Certified correlations of a spin-½ Heisenberg strip with four sites and one heptagon per cell

Each cell n ∈ ℤ has spins aₙ, bₙ, cₙ and dₙ of length ½ (ħ = 1), and

H = Σₙ [aₙ·dₙ + bₙ·aₙ₊₁ + aₙ·aₙ₊₁ + cₙ·bₙ₊₁ + dₙ·cₙ₊₁].

Bound the mean of O = aₙ·bₙ, averaged over n, in every ground state, and then other correlations.

Bounds are rounded outwards (lower ones down, upper ones up). Widths come from the printed bounds.

The spectrum of O runs from −0.75 to 0.25. A matrix-product state of bond dimension χ = 48 has energy at most U = −1.8749 per cell. A ground state of H is a trial state for H + tΣₙO, so if that operator's energy is at least L(t), then t⟨O⟩ ≥ L(t) − U.

For t = 2, that operator is the sum of the translates of

K = a₂·d₂ + b₂·a₃ + a₂·a₃ + c₂·b₃ + d₁·c₂ + 1.5 a₂·b₂ + 0.5 a₃·b₃.

The sectors of K begin at −2.66902 for total spin ½, −2.213 for 3/2, −0.653 for 5/2 and 1.75 for 7/2. So ⟨O⟩ ≥ (−2.670 + 1.8749)/2 ≥ −0.398.

Averaged over translations, any state's density matrix on the consecutive sites a₁, b₁, c₁, d₁, a₂, b₂, c₂, d₂, a₃, b₃, c₃ (written a₁…c₃) has equal marginals on its first and last seven spins. Minimizing the energy over all such matrices, at round values of t picked with hindsight from the optimization below, gives:

t | L(t) | ⟨O⟩
−10 | −4.159 | ≤ 0.229
−5 | −2.972 | ≤ 0.220
−2 | −2.344 | ≤ 0.235
0.5 | −2.042 | ≥ −0.335
1 | −2.048 | ≥ −0.174
2 | −2.456 | ≥ −0.291

With t optimized for each side, and shown rounded, the interval closes as follows. Each row rests on separate certificates, which are not printed. At infinite t, H drops out, which leaves a bound on O alone, such as an end of its spectrum. Any |t| of 100 or more is also shown as infinite. Widths are fractions of the operator's spectral range.

best cluster tried of each length, by L(0) | L(0) | best t (lower, upper) | ⟨O⟩ | width | time
d₁…b₃ | −2.540 | 1.94, −∞ | −0.381 to 0.25 | 63% | 0.1 s
c₁…b₃ | −2.420 | 1.76, −44 | −0.357 to 0.25 | 61% | 0.2 s
b₁…b₃ | −2.130 | 1.194, −9.3 | −0.247 to 0.241 | 49% | 0.3 s
a₁…b₃ | −2.075 | 1.198, −4.2 | −0.175 to 0.222 | 40% | 0.8 s
a₁…c₃ | −2.069 | 1.236, −4.0 | −0.160 to 0.219 | 38% | 3 s

Without any U, a₁…c₃ allows −0.75 to 0.25; with U = −1.12499 (χ = 1), −0.664 to 0.25; with U = −1.352 (χ = 2), −0.539 to 0.25; with U = −1.634 (χ = 4), −0.342 to 0.25; with U = −1.816 (χ = 8), −0.206 to 0.231.

The same method bounds other means. The last two columns, from the density matrix that gives L(0) and from the trial state, are uncertified.

operator | spectral range | proved on a₁…c₃ | width | at L(0) | trial state
aₙ·dₙ | 1 | −0.692 to −0.118 | 57% | −0.472 | −0.389
bₙ·aₙ₊₁ | 1 | −0.692 to −0.122 | 57% | −0.472 | −0.389
aₙ·aₙ₊₁ | 1 | −0.389 to 0.095 | 48% | −0.126 | −0.192
cₙ·bₙ₊₁ | 1 | −0.711 to −0.169 | 54% | −0.499 | −0.453
dₙ·cₙ₊₁ | 1 | −0.710 to −0.153 | 56% | −0.499 | −0.453
aₙ·bₙ | 1 | −0.160 to 0.219 | 38% | 0.077 | 0.092
bₙ·cₙ | 1 | −0.229 to 0.205 | 43% | 0.042 | 0.052
aₙ·cₙ | 1 | −0.293 to 0.148 | 44% | −0.051 | −0.054
bₙ·dₙ | 1 | −0.325 to 0.160 | 49% | −0.067 | −0.070

The signs of ⟨aₙ·aₙ₊₁⟩, ⟨aₙ·bₙ⟩, ⟨bₙ·cₙ⟩, ⟨aₙ·cₙ⟩ and ⟨bₙ·dₙ⟩ stay open.